Two qubits, and two modes with transverse coupling

With Pauli matrices X, Y, Z and untruncated oscillators a and b, in units of a's quantum,
H = 1.5(Z₁ + Z₂) + a†a + b†b + (0.6X₁ + 0.3X₂)(a + a†) + 0.5(X₁ + X₂)(b + b†).
Bound the ground energy E from below, by sums of squares and by constraints on the ground state's moments.

Bounds are rounded outwards (lower ones down, upper ones up). Gaps and percentages come from the printed numbers, unless stated otherwise.

H is real and commutes with Z₁Z₂(−1)^(a†a + b†b). A Ritz state with up to 12 quanta gives E ≤ −3.3404367, which is S ≈ 0.340 below the uncoupled level at −3.000. Dropping the squares A†A with A = 0.6X₁ + 0.3X₂ + a and A†A with A = 0.5(X₁ + X₂) + b leaves −0.95 + 1.5(Z₁ + Z₂) − 0.86X₁X₂, so E ≥ −4.0709, a gap of 2.1 S.

Any other squares A†A may be dropped too, if what remains acts on the qubits alone. Letting A combine a, a†, b, b† and qubit operators of the same symmetry gives −3.3858, closing 94% of that gap. Further terms in A, the best pair first, with the runners-up in brackets:
Z₁a and Z₁a†: −3.3615, 97% closed (in their place, the pair with Z₁Z₂b would reach about −3.3618 and that with Z₁Z₂a −3.3621).
X₁X₂b and X₁X₂b†: −3.3510, 99% closed (in their place, the pair with Z₁b would reach about −3.3511 and that with Z₁Z₂b −3.3514).
X₁X₂a and X₁X₂a†: −3.3434, 99.6% closed (in their place, the pair with iX₁Y₂b would reach about −3.3470 and that with iX₁Y₂a −3.3479).

Pruned and rounded, such a certificate is H = R + Σ Qᵢⱼvᵢ†vⱼ, with Q positive semidefinite and given by its lower triangle:
v = (X₁, iY₁, X₂, iY₂, a, a†, b, b†),
Q = [1.05; −0.75, 0.58; 0, 0.02, 0.93; 0.02, 0, −0.75, 0.64; 0.4, −0.19, 0.2, −0.11, 0.89; 0.2, −0.19, 0.1, −0.11, 0, 0.11; 0.34, −0.16, 0.33, −0.17, −0.11, 0, 0.88; 0.16, −0.16, 0.17, −0.17, 0, 0.11, 0, 0.12].
Expanding reproduces H's terms with oscillators, for example:
X₁a: 0.4 + 0.2 = 0.6
X₂a: 0.2 + 0.1 = 0.3
X₁b: 0.34 + 0.16 = 0.5
X₂b: 0.33 + 0.17 = 0.5
a†a: 0.89 + 0.11 = 1
b†b: 0.88 + 0.12 = 1
iY₁a: 0.19 − 0.19 = 0
iY₂a: 0.11 − 0.11 = 0
iY₁b: 0.16 − 0.16 = 0
iY₂b: 0.17 − 0.17 = 0
What remains is R = −3.43, so E ≥ −3.43. This short version closes 88% of the first gap.

Allowing every A that is linear in the oscillators is the same as minimizing ⟨H⟩ over moments of degree 2 with all ⟨A†A⟩ ≥ 0, and gives −3.34060. An eigenstate also has ⟨[H, O]⟩ = 0, which that optimum violates. Of the most violated cases, these four gain most, with shares from unrounded bounds:
[H, X₁Z₂b] = −0.5Z₂ − 0.5iX₁Y₂ − X₁Z₂b + 3iY₁Z₂b − 0.6i(X₁Y₂ab + X₁Y₂a†b) − i(X₁Y₂b² + X₁Y₂b†b) has the mean −0.0033. Imposed alone, it closes 1.9% of what is left.
[H, X₁X₂b²] = −X₁b − X₂b − 2X₁X₂b² + 3i(X₁Y₂b² + Y₁X₂b²) has the mean 0.0075. Imposed alone, it closes 1.9% of what is left.
[H, Z₁X₂b] = −0.5Z₁ − 0.5iY₁X₂ − Z₁X₂b + 3iZ₁Y₂b − 1.2i(Y₁X₂ab + Y₁X₂a†b) − i(Y₁X₂b² + Y₁X₂b†b) has the mean 0.0032. Imposed alone, it closes 1.6% of what is left.
[H, X₁Z₂a] = −0.6Z₂ − 0.3iX₁Y₂ − X₁Z₂a + 3iY₁Z₂a − 0.6i(X₁Y₂a² + X₁Y₂a†a) − i(X₁Y₂ab + X₁Y₂b†a) has the mean −0.0023. Imposed alone, it closes under 1% of what is left.
A ground state has ⟨O†[H, O]⟩ ≥ 0 as well, since O cannot lower its energy. The cases that limit the fourth moments are
O = a²: ⟨1.2X₁a†²a + 0.6X₂a†²a + 2a†²a²⟩ ≤ 0.
O = ab: ⟨0.5(X₁a†b†a + X₂a†b†a) + 0.6X₁a†b†b + 0.3X₂a†b†b + 2a†b†ab⟩ ≤ 0.
O = b²: ⟨X₁b†²b + X₂b†²b + 2b†²b²⟩ ≤ 0.

In the table O runs over the products whose commutator fits the degree, and ⟨Oᵢ†[H, Oⱼ]⟩ is a positive matrix. A row keeps the bound from a subset of its constraints if that came out higher.
constraints | moments | lower bound | gap/S | time
degree 2: squares | 65 | −3.34060 | 4.8e-4 | 20 ms
and [H, O] | 65 | −3.340462 | 7.4e-5 | 20 ms
and O†[H, O] | 65 | −3.340461 | 7.1e-5 | 50 ms
degree 4: squares alone | 291 | −3.34060 | 4.8e-4 | 0.2 s
and O†[H, O] for O = a², ab, b² | 291 | −3.3404467 | 2.9e-5 | 0.2 s
and [H, O] | 291 | −3.3404395 | 8.2e-6 | 0.3 s
and O†[H, O] | 291 | −3.3404395* | 8.2e-6 | 1 s
*Proved, but the solver was too inaccurate to tell whether these constraints give more.
Squares of degree 4 alone gain nothing, as their quartic terms cannot cancel. The solver's residuals are bounded with the ground state's ‖aᵏψ‖ ≤ 0.9ᵏ and ‖bᵏψ‖ ≤ 1, which follow from taking those powers for O. Maximizing ⟨H⟩ under the last row's constraints gives E ≤ −3.3404327 with no trial state.

With ⟨H⟩ held below the Ritz bound, the sixth row encloses these moments of the equal mixture of ground states:
moment | first row's optimum (uncertified) | proved
⟨Z₁⟩ | −0.846 | [−0.8462, −0.8460]
⟨Z₂⟩ | −0.896 | [−0.8967, −0.8966]
⟨X₁a⟩ | −0.291 | [−0.2914, −0.2913]
⟨X₂a⟩ | −0.219 | [−0.2184, −0.2182]
⟨X₁b⟩ | −0.290 | [−0.2904, −0.2902]
⟨X₂b⟩ | −0.270 | [−0.2689, −0.2687]
⟨a²⟩ | 0.240 | [0.2402, 0.2404]
⟨a†a⟩ | 0.145 | [0.1446, 0.1448]
⟨b†b⟩ | 0.169 | [0.1686, 0.1688]